Ground-state bootstrap of a Kerr oscillator with two- and four-photon driving

A bosonic mode a has, with no cut-off on the number of quanta,
  H = a†²a² − 3a†a − 0.5(a†² + a²) + 0.1(a†⁴ + a⁴) − 0.1(a†³a + a†a³).
Bound its lowest eigenvalue E₀ on both sides.

Bounds, including derived ones, are rounded outwards (lower ones down, upper ones up). Widths and growth factors come from the printed numbers, and keep two significant digits.

Means are taken in a ground state, averaged over a → −a and complex conjugation, so they are real. The equation of motion is
  [a, H] = 0.4a†³ − 0.3a†²a + 2a†a² − 0.1a³ − a† − 3a
For y(m, n) = ⟨a†ᵐaⁿ⟩, stationarity is the recursion
  −0.4n y(m + 3, n − 1) − 0.1(m − 3n) y(m + 2, n) + 2(m − n) y(m + 1, n + 1) − 0.1(3m − n) y(m, n + 2) + 0.4m y(m − 1, n + 3) − 0.6n(n − 1) y(m + 2, n − 2) + 0.1n(3n + 7) y(m + 1, n − 1) + (m − n)(m + n − 4) y(m, n) − 0.1m(3m + 7) y(m − 1, n + 1) + 0.6m(m − 1) y(m − 2, n + 2) − 0.4n(n − 2)(n − 1) y(m + 1, n − 3) + 0.1n(n − 1)(n + 3) y(m, n − 2) − 0.1m(m − 1)(m + 3) y(m − 2, n) + 0.4m(m − 2)(m − 1) y(m − 3, n + 1) − 0.1n(n − 3)(n − 2)(n − 1) y(m, n − 4) + 0.1m(m − 3)(m − 2)(m − 1) y(m − 4, n) = 0
Some of its first cases, as ⟨[O, H]⟩ = 0, are
  O = a²: −0.2⟨a⁴⟩ + 4.8⟨a†a³⟩ − 0.6⟨a†²a²⟩ − 2.8⟨a²⟩ − 2.6⟨a†a⟩ − 1 = 0
  O = a†a³: −0.4⟨a⁶⟩ + 5.2⟨a†²a⁴⟩ − 0.8⟨a†³a³⟩ + ⟨a⁴⟩ + 3.6⟨a†a³⟩ − 4.8⟨a†²a²⟩ + 2.4⟨a²⟩ − 3.6⟨a†a⟩ = 0
  O = a⁴: −0.4⟨a⁶⟩ + 8⟨a†a⁵⟩ − 1.2⟨a†²a⁴⟩ + 1.6⟨a†³a³⟩ − 7.6⟨a†a³⟩ + 7.2⟨a†²a²⟩ − 8.4⟨a²⟩ + 9.6⟨a†a⟩ + 2.4 = 0
  O = a†a⁵: −0.4⟨a⁸⟩ − 0.2⟨a†a⁷⟩ + 8⟨a†²a⁶⟩ − 1.4⟨a†³a⁵⟩ + 2⟨a†⁴a⁴⟩ + ⟨a⁶⟩ + 8⟨a†a⁵⟩ − 11⟨a†²a⁴⟩ + 12⟨a†³a³⟩ − 16⟨a†a³⟩ + 24⟨a†²a²⟩ + 12⟨a†a⟩ = 0
No operator lowers the ground energy, so ⟨O†[H, O]⟩ ≥ 0:
  O = a: −0.4⟨a⁴⟩ + 0.4⟨a†a³⟩ − 2⟨a†²a²⟩ + ⟨a²⟩ + 3⟨a†a⟩ ≥ 0
  O = a†: 0.4⟨a⁴⟩ − 0.4⟨a†a³⟩ + 2⟨a†²a²⟩ − 1.6⟨a²⟩ + ⟨a†a⟩ − 3 ≥ 0
  O = a†a: −1.6⟨a⁴⟩ + 0.4⟨a†a³⟩ + 2⟨a²⟩ ≥ 0
  O = a²: −0.8⟨a†a⁵⟩ + 0.8⟨a†²a⁴⟩ − 4⟨a†³a³⟩ − 1.2⟨a⁴⟩ + 2.6⟨a†a³⟩ + 4⟨a†²a²⟩ + ⟨a²⟩ ≥ 0
  O = a†²: 0.8⟨a†a⁵⟩ − 0.8⟨a†²a⁴⟩ + 4⟨a†³a³⟩ + 2.8⟨a⁴⟩ − 6.6⟨a†a³⟩ + 20⟨a†²a²⟩ − 9.8⟨a²⟩ + 8⟨a†a⟩ − 8 ≥ 0

For a short certificate, H equals −6.3 + v†Gv, where the positive pivots of G's Gaussian elimination show that it is a sum of squares:
  v = (a², a†a, a†², 1), G = [0.214, −0.016, 0.1, −0.37; −0.016, 0.73, −0.084, −1.977; 0.1, −0.084, 0.056, 0.038; −0.37, −1.977, 0.038, 6.188], pivots ≈ 0.21, 0.73, 0.0012, 0.034
So E₀ ≥ −6.3.

By themselves, squares O†O with O above degree 2 add nothing, since their leading terms can't cancel. They count in the rows that impose both ⟨O†O⟩ ≥ 0 and ⟨O†[H, O]⟩ ≥ 0. The table has the least and greatest ⟨H⟩ that the constraints allow, for all O up to a degree, from exactly checked semidefinite duals. The width between them is relative to 1.24, the best upper bound's gain over the best coherent state, whose energy is about −4.032.

constraints | free moments | lower | upper | width | seconds
squares only | 5 | −6.25 | none | — | 0.02
both, degree 2 | 6 | −6.25 | −1.46 | 3.9 | 0.03
both, degree 3 | 8 | −5.75 | −2.90 | 2.3 | 0.04
both, degree 4 | 10 | −5.293 | −4.11 | 0.95 | 0.05
both, degree 5 | 12 | −5.272014 | −5.240 | 0.026 | 0.08
both, degree 6 | 14 | −5.27197762 | −5.27197757 | 4.0×10⁻⁸ | 0.2

A trial state with 70 oscillator states gives E₀ ≤ −5.27197761. With constraints left out at degree 5, each bound's distance from the opposite end of the best interval, [−5.27197762, −5.27197761], grows by the factor in brackets:

restriction | lower | upper
O above degree 2 only annihilates | −5.84 (×16000) | −1.46 (×120)
O above degree 2 has at most one creation operator | −5.55 (×7600) | −1.54 (×120)
⟨O†[H, O]⟩ ≥ 0 only to degree 4, stationarity kept | −5.272025 (×1.3) | −5.16 (×3.5)
⟨O†O⟩ only to degree 4 | −5.27262 (×18) | −5.210 (×1.9)

With ⟨H⟩ at most the trial state's energy, the constraints bound other means, beside uncertified values.

mean of | certified at degree 5 | an optimum with squares only
a†a | [2.41347, 2.41367] | 2.87
a†²a² | [4.18742, 4.18802] | 5.58
a†² + a² | [3.02317, 3.02343] | 2.66

The best coherent state, rounded to a = −1.4 − 0.4i, gives E₀ ≤ −4.031. On the Fock states |0⟩, |2⟩, |4⟩, |6⟩, |8⟩,
  H = [0, −0.5√2, 0.2√6, 0, 0; −0.5√2, −4, −1.4√3, 0.6√10, 0; 0.2√6, −1.4√3, 0, −0.9√30, 0.4√105; 0, 0.6√10, −0.9√30, 12, −2.2√14; 0, 0, 0.4√105, −2.2√14, 32],
and the vector (0.09, 1, 0.5, 0.01, −0.05) gives E₀ ≤ −5.2628. The ratio ⟨a†²a²⟩/⟨a†a⟩² is in [0.7187, 0.7190], so the number distribution is narrower than Poisson's.